Temple's bound for an excited level of H₈⁷⁺ as a piece of the diamond lattice

Nuclei 1–8, each of charge 1, are fixed at (0,2,2), (1,1,1), (1,3,3), (2,0,2), (2,2,0), (2,4,2), (3,1,3) and (4,2,2), in units of 3/√3. An electron in ℝ³, at distances r₁, …, r₈ from them, has H = −½Δ − 1/r₁ − … − 1/r₈ in atomic units. We enclose the lowest level E that transforms like x−y under Cs, about the centroid, from a trial function's mean ⟨H⟩ and variance σ².

Bounds are rounded outwards (lower ones down, upper ones up), and gaps come from the printed numbers. Each basis's ⟨H⟩ and Eckart's numerator are rounded up, and ρ and Eckart's denominator down.

The point group Cs makes the sites within {1,4}, {3,7} and {6,8} equivalent. The distances, which the sums use unrounded, are
site | to 1 | to 2 | to 3 | to 4 | to 5 | to 6 | to 7 | to 8 | others' charge/distance, summed
1 | 0 | 3 | 3 | 4.90 | 4.90 | 4.90 | 5.74 | 6.93 | 1.60
2 | 3 | 0 | 4.90 | 3 | 3 | 5.74 | 4.90 | 5.74 | 1.76
3 | 3 | 4.90 | 0 | 5.74 | 5.74 | 3 | 4.90 | 5.74 | 1.60
5 | 4.90 | 3 | 5.74 | 4.90 | 0 | 4.90 | 5.74 | 4.90 | 1.50
6 | 4.90 | 5.74 | 3 | 6.93 | 4.90 | 0 | 5.74 | 4.90 | 1.44

All trial functions below have E's symmetry. If ρ is at most the next level of that symmetry, then ⟨(H−E)(H−ρ)⟩ ≥ 0, so E ≥ ⟨H⟩ − σ²/(ρ − ⟨H⟩) once ⟨H⟩ < ρ. Birman–Schwinger with N Sturmian shells on each of the 8 sites and a bounded tail certifies these floors under the first three such levels:
N | lowest | second | third | time
2 | −5.56 | −5.56 | −5.56 | 20 ms
4 | −2.95 | −2.92 | −2.90 | 40 ms
6 | −2.35 | −2.23 | −2.13 | 0.1 s
8 | −2.25 | −2.07 | −1.93 | 0.7 s
10 | −2.218 | −2.033 | −1.880 | 3.3 s
So take ρ = −2.04.

As a first trial function u, add up
9e^(−0.4rᵢ²) + 6e^(−2.5rᵢ²) for i = 1, and its negative for i = 4;
10e^(−0.4rᵢ²) + 7e^(−2.5rᵢ²) for i = 3, and its negative for i = 7;
3e^(−0.4rᵢ²) + 2e^(−2.5rᵢ²) for i = 6, and its negative for i = 8.
With T = −½Δ and V = T − H, normalized u has ⟨T⟩ = 0.6189, ⟨V⟩ = 2.7507, ‖Tu‖² = 1.090, 2⟨Tu,Vu⟩ = 4.748 and ⟨V²⟩ = 8.562. So ⟨H⟩ is in [−2.1318, −2.1317] and σ² = ‖Hu‖² − ⟨H⟩² ≈ 1.090 − 4.748 + 8.562 − 4.545, from unrounded integrals, is at most 0.361, which gives E ≥ −2.1318 − 0.361/0.0917 ≥ −6.07.

Now give each site Gaussians with exponents 0.008×2.5ʲ, j = 0–32 for s, 0–16 for p, 0–7 for d and 2–5 for f, and keep their combinations of that symmetry; the interval integrals take 39 s. Temple uses the Ritz vector, and Lehmann's bound is Temple's maximized over the basis, which grows in j or in angular momentum, whichever gives the smaller σ². The split is the percentage of σ² within 0.12 of a site, from 0.12 to 1.2, and beyond 1.2 (uncertified).
basis | size | ⟨H⟩ | σ² ≤ | split | Temple | Lehmann | its gap/(−E)
s, j≤4 | 15 | −2.094 | 0.334 | 32/50/18 | −8.28 | −8.11 | 274%
s, j≤7 | 24 | −2.148 | 0.257 | 72/16/12 | −4.53 | −4.26 | 96%
s, j≤11 | 36 | −2.150 | 0.0870 | 51/14/35 | −2.95 | −2.89 | 34%
sp, j≤11 | 168 | −2.195 | 0.0437 | 87/2/11 | −2.48 | −2.46 | 12%
sp, j≤16 | 238 | −2.1959 | 0.00952 | 42/7/51 | −2.257 | −2.252 | 2.6%
spd, j≤16 | 390 | −2.1993 | 0.00445 | 90/2/8 | −2.228 | −2.226 | 1.2%
spd, j≤21 | 405 | −2.19938 | 0.000866 | 48/11/41 | −2.2049 | −2.2042 | 0.22%
spdf, j≤21 | 513 | −2.19952 | 0.000435 | 92/3/5 | −2.2023 | −2.2022 | 0.12%
spdf, j≤26 | 528 | −2.199521 | 7.96×10⁻⁵ | 57/14/29 | −2.20002 | −2.19994 | 0.019%
spdf, j≤32 | 546 | −2.199521 | 4.14×10⁻⁵ | 16/27/57 | −2.19979 | −2.19971 | 0.0086%
In the last row Temple's bound is 4.14×10⁻⁵/0.160 ≈ 0.00026 under ⟨H⟩, and beats the Sturmian floor −2.218.

Raising the top exponent from 1.8×10⁶ to 1.8×10⁸ divides σ² by 5.5 and lifts Temple's bound by 0.0023, while the unrounded ⟨H⟩ moves by less than 10⁻⁹. A missing cusp costs variance in proportion to (charge × ψ)² at the site. The best ψ has |ψ| = 0.26 at {1,4}, |ψ| < 0.0001 at {2}, |ψ| = 0.27 at {3,7}, |ψ| < 0.0001 at {5} and |ψ| = 0.10 at {6,8}, which, counting every site, predicts shares of 45%, <1%, 48%, <1% and 7%; within 0.12 of the sites, the row spdf, j≤21 has 43%, <1%, 50%, <1% and 7%.

Leaving out some of the 546 functions moves the two unrounded bounds as follows:
left out | ⟨H⟩ rises by | Lehmann falls by
j>11 | 7.4×10⁻⁶ | 0.21
exponents up to 0.02 | 1.4×10⁻⁷ | 1.7×10⁻⁶
p | 0.0018 | 0.037
d | 0.0015 | 0.016
f | 0.00014 | 0.0020
those on {1,4} | 0.024 | 0.035
those on {2} | 0.00011 | 0.0023
those on {3,7} | 0.030 | 0.085
those on {5} | 9.0×10⁻⁶ | 0.00016
those on {6,8} | 0.0039 | 0.0077

The second level's floor from N = 6, −2.23, is under E itself and can't serve as ρ. With ρ = −2.07 from N = 8, Temple's last gap would be 0.00032 in place of 0.00026. Lehmann's method with two levels under ρ = −1.88 gives E ≥ −2.19962. Its floor for the second level of this symmetry, with the second Ritz value, puts that level in [−2.00533, −2.00516], which is [0.19419, 0.19446] above E. By Eckart's inequality, at most (⟨H⟩ − E)/(ρ − E) ≤ 9.9×10⁻⁵/0.159 ≤ 0.00063 of the last Ritz vector's squared norm lies outside the true state. Altogether −2.19962 ≤ E ≤ −2.199521.